A Delsarte–Yudin test of an eigenspace embedding of the point graph of a generalized quadrangle of order (4, 2) as a ground state of exp(−2r)/r on S²³

N = 45 classical particles lie on the unit sphere in ℝ²⁴, and r is the chord between two. The energy E sums exp(−2r)/r over all 990 pairs, and E₀ is its minimum. The candidate is the vertices of the point graph of a generalized quadrangle of order (4, 2), which is distance-regular with intersection array {12, 8; 1, 3}, projected on the eigenspace −3 of its adjacency matrix and normalized.

Bounds are rounded outwards (lower ones down, upper ones up). Unlike other decimals, differences from a bound (also as percentages) use its printed value.

A vertex has 12, 32 others at graph distances 1, 2. The eigenvalue equation for the inner products t_i at distance i reads 12t₁ = −3, 1 + 3t₁ + 8t₂ = −3t₁, so they are −1/4, 1/16. Their squares sum to 15/8 over all vertices, which confirms the dimension 45/(15/8) = 24.

Write exp(−2r)/r as f(t), with t = x·y = 1 − r²/2. The zonal polynomials of S²³ are P₁ = t, P₂ = (24t² − 1)/23, P₃ = (26t³ − 3t)/23, … Decimals are calculated from unrounded values, and then rounded.
t | partners n | f | P₂ | P₃
−1/4 | 12 | 0.0267713 | 1/46 | 11/736
1/16 | 32 | 0.047221 | −29/736 | −371/47104
So E/N = ½ Σ n f = 0.916164. The candidate's structure factors S_k = 1 + Σ n P_k are S₁ = 0, S₂ = 0, S₃ = 1365/1472, so it's a 2-design. Any configuration's S_k are sums of squares, and for h = Σ c_k P_k,
2E/N = 45c₀ − h(1) + Σ n (f − h) + Σ_(k≥1) c_k S_k.
A bound needs h ≤ f and c₁, c₂, … ≥ 0.

Interpolating f at its own −1/4, −1/4, 1/16, 1/16 gives Newton coefficients 0.0267713, 0.0445719, 0.066774, 0.0803787, and h = 0.0460212 + 0.0897452 P₁ + 0.0976922 P₂ + 0.0711042 P₃. It proves E₀/N ≥ 0.8831, and misses the candidate by (c₃S₃)/2 ≈ 0.033.

In an ideal 2-design, the 44 partners would have Σt = −1, Σt² = 7/8. Radau quadrature puts them at −1 and the root of 344t + 1, that is at −1, −0.0029, with weights 0.87, 43.13. Let h touch f nearby. The divided differences of f at −1, 0, 0 are
order 0: 0.00915782, 0.0417941, 0.0417941
order 1: 0.0326363, 0.0800028
order 2: 0.0473665
Newton's products expand as
t + 1 = 1 + P₁
(t + 1)t = 1/24 + P₁ + (23/24) P₂
So h = 0.0437677 + 0.0800028 P₁ + 0.0453929 P₂. The slack f − h = (t + 1)t² f⁽³⁾(ξ)/6 is nonnegative, like every derivative of f. Hence E₀/N ≥ (45c₀ − h(1))/2 ≈ (45 × 0.0437677 − 0.169163)/2, and
0.9001 ≤ E₀/N ≤ 0.9162.

These bounds differ by 0.0161, which is 14% of the 0.112 saved over random positions. Of the slack, 75.8% comes from t = −1/4 and 24.2% from t = 1/16. The candidate is not a ground state: numerical descent reaches a verified E/N ≤ 0.9017, which is below the candidate's E/N by 0.0145, or 90% of the gap. So 0.9001 ≤ E₀/N ≤ 0.9017.

Lower degrees give 0.880 (degree 1, contacts at −0.023).